The order of levels in a quartic-plus-octic potential in three dimensions

(a) A particle in three dimensions has H = −∇² + V with V = 2r⁸ − r⁴ (ħ²/2m = 1). Let E(n, ℓ) be the level with n radial nodes and angular momentum ℓ ≥ 0. Place E(1, 0) among the nodeless levels E(0, ℓ).
(b) As in (a), with V = 2r⁸ − 2r⁴.

Bounds are rounded outwards (lower ones down, upper ones up). Percentages come from the rounded numbers as printed.

(a) Sector ℓ = 0. Here ∇²ψ = ψ″ + 2ψ′/r, with weight r². The harmonic potential V₀ = 9r² has levels eₙ = 3(4n + 3). Since
  V − V₀ + 41/5 = 2r⁸ − r⁴ − 9r² + 41/5 = 2(r⁴ − 5/4)² + 4(r² − 9/8)² + 1/80 ≥ 0
min–max gives E(1, 0) ≥ 21 − 41/5 = 64/5.

Take φ = e^(−2r²) and the orthogonal χ = (r² − 3/8)φ. Matrix elements are taken as (g, Hh) = ∫(g′h′ + Vgh). Averaging over the normalized φ², ⟨rⁿ⁺²⟩/⟨rⁿ⟩ = (n + 3)/8, so ⟨r²⟩ = 3/8, ⟨r⁴⟩ = 15/64, ⟨r⁶⟩ = 105/512, ⟨r⁸⟩ = 945/4096, ⟨r¹⁰⟩ = 10395/32768 and ⟨r¹²⟩ = 135135/262144. Then
  (φ, Hφ) = ⟨2r⁸ − r⁴ + 16r²⟩ = 945/2048 − 15/64 + 6 = 12753/2048
  (φ, Hχ) = ⟨2r¹⁰ − 3r⁸/4 − r⁶ + 131r⁴/8 − 14r²⟩ = 10395/16384 − 2835/16384 − 105/512 + 1965/512 − 21/4 = −2367/2048
  (χ, Hχ) = ⟨2r¹² − 3r¹⁰/2 − 23r⁸/32 + 67r⁶/4 − 1801r⁴/64 + 49r²/4⟩ = 135135/131072 − 31185/65536 − 21735/131072 + 7035/2048 − 27015/4096 + 147/32 = 119451/65536
  ‖χ‖² = ⟨r⁴ − 3r²/4 + 9/64⟩ = 15/64 − 9/32 + 9/64 = 3/32
The Ritz values solve (E − 12753/2048)(E − 39817/2048) = 1867563/131072, so E(0, 0) ≤ 26285/2048 − √((3383/512)² + 1867563/131072) < 5.23 and E(1, 0) ≤ 26285/2048 + √((3383/512)² + 1867563/131072) < 20.45.

Sector ℓ = 1, where ψ = rf(r) times a harmonic and the weight is r⁴. The state f = e^(−ar²/2) has ⟨rⁿ⁺²⟩/⟨rⁿ⟩ = (n + 5)/(2a), and kinetic energy 5a/2. So ⟨H⟩ = 5a/2 + 3465/(8a⁴) − 35/(4a²), which has a minimum near a = 3.60, and a = 4 gives E(0, 1) ≤ 10 + 3465/2048 − 35/64 = 22825/2048 < 11.15.

Sector ℓ = 3, where ψ = r³f(r) times a harmonic and the weight is r⁸. Here H ≥ inf U with U = V + div W − W² and div W = W′ + 8W/r. For W = r⁴ + 8r/3,
  div W = 12r³ + 24 and W² = r⁸ + 16r⁵/3 + 64r²/9
  U = r⁸ − 16r⁵/3 − r⁴ + 12r³ − 64r²/9 + 24
  U − 117/5 = r⁸ − 16r⁵/3 − r⁴ + 12r³ − 64r²/9 + 3/5 = (r − 1/2)²[(r − 7/6)²(r⁴ + 10r³/3 + 43r²/6 + 397r/54 + 491/1296) + (r − 209/216)² + 73/15552] + (1/8)(r − 49/36)² + 443/103680 ≥ 0
so E(0, 3) ≥ 117/5 = 23.4.

So E(0, 1) < E(1, 0) < E(0, 3), with 12.80 ≤ E(1, 0) ≤ 20.45, a width of 55% of its numerical height above E(0, 0). These bounds don't place E(0, 2). Numerically (uncertified), E(1, 0) ≈ 18.988, E(0, 0) ≈ 4.999, E(0, 1) ≈ 10.112, E(0, 2) ≈ 16.391 and E(0, 3) ≈ 23.713.

(b) Sector ℓ = 0. Here ∇²ψ = ψ″ + 2ψ′/r, with weight r². Let ξ = P exp(−∫W dr) have one node. States that vanish at ξ's node form a subspace of codimension one, on which Barta's argument works on each side, so E(1, 0) ≥ inf U with U = Hξ/ξ = V + div W − W² + (2WP′ − ∇²P)/P and div W = W′ + 2W/r. W is chosen to cancel the pole, and primes mean d/dr. Take P = r² − 9/16 and W = 5r³/4 + 377r/192. Then
  2WP′ − ∇²P = 5r⁴ + 377r²/48 − 6 = (5r² + 32/3)(r² − 9/16)
  V + div W − W² = 2r⁸ − 25r⁶/16 − 2653r⁴/384 + 88271r²/36864 + 377/64
  U = 2r⁸ − 25r⁶/16 − 2653r⁴/384 + 272591r²/36864 + 3179/192
  U − 33/2 = (r² − 11/8)²(2r⁴ + 63r²/16 + 1/33) + 455r⁴/4224 + 1235r²/36864 ≥ 0
so E(1, 0) ≥ 33/2 = 16.5.

Take φ = e^(−2r²) and the orthogonal χ = (r² − 3/8)φ. Averaging over the normalized φ², ⟨rⁿ⁺²⟩/⟨rⁿ⟩ = (n + 3)/8, so ⟨r²⟩ = 3/8, ⟨r⁴⟩ = 15/64, ⟨r⁶⟩ = 105/512, ⟨r⁸⟩ = 945/4096, ⟨r¹⁰⟩ = 10395/32768 and ⟨r¹²⟩ = 135135/262144. Then
  (φ, Hφ) = ⟨2r⁸ − 2r⁴ + 16r²⟩ = 945/2048 − 15/32 + 6 = 12273/2048
  (φ, Hχ) = ⟨2r¹⁰ − 3r⁸/4 − 2r⁶ + 67r⁴/4 − 14r²⟩ = 10395/16384 − 2835/16384 − 105/256 + 1005/256 − 21/4 = −2607/2048
  (χ, Hχ) = ⟨2r¹² − 3r¹⁰/2 − 55r⁸/32 + 35r⁶/2 − 905r⁴/32 + 49r²/4⟩ = 135135/131072 − 31185/65536 − 51975/131072 + 3675/1024 − 13575/2048 + 147/32 = 112251/65536
  ‖χ‖² = ⟨r⁴ − 3r²/4 + 9/64⟩ = 15/64 − 9/32 + 9/64 = 3/32
The Ritz values solve (E − 12273/2048)(E − 37417/2048) = 2265483/131072, so E(0, 0) ≤ 24845/2048 − √((3143/512)² + 2265483/131072) < 4.718 and E(1, 0) ≤ 24845/2048 + √((3143/512)² + 2265483/131072) < 19.546.

Sector ℓ = 2, where ψ = r²f(r) times a harmonic and the weight is r⁶. The state f = e^(−ar²/2) has ⟨rⁿ⁺²⟩/⟨rⁿ⟩ = (n + 7)/(2a), and kinetic energy 7a/2. So ⟨H⟩ = 7a/2 + 9009/(8a⁴) − 63/(2a²), which has a minimum near a = 3.98, and a = 4 gives E(0, 2) ≤ 14 + 9009/2048 − 63/32 = 33649/2048 < 16.431.

Sector ℓ = 4, where ψ = r⁴f(r) times a harmonic and the weight is r¹⁰. Here H ≥ inf U with U = V + div W − W² and div W = W′ + 10W/r. For W = 4r,
  div W = 44 and W² = 16r²
  U = 2r⁸ − 2r⁴ − 16r² + 44
  U − 25 = 2r⁸ − 2r⁴ − 16r² + 19 = (r² − 3/2)²(2r⁴ + 6r² + 3/2) + 10(r² − 5/4)² ≥ 0
so E(0, 4) ≥ 25.

So E(0, 2) < E(1, 0) < E(0, 4), with 16.500 ≤ E(1, 0) ≤ 19.546, a width of 23% of its numerical height above E(0, 0). These bounds don't place E(0, 3). Numerically (uncertified), E(1, 0) ≈ 18.0153, E(0, 0) ≈ 4.4866, E(0, 2) ≈ 15.2907, E(0, 3) ≈ 22.3439 and E(0, 4) ≈ 30.3637.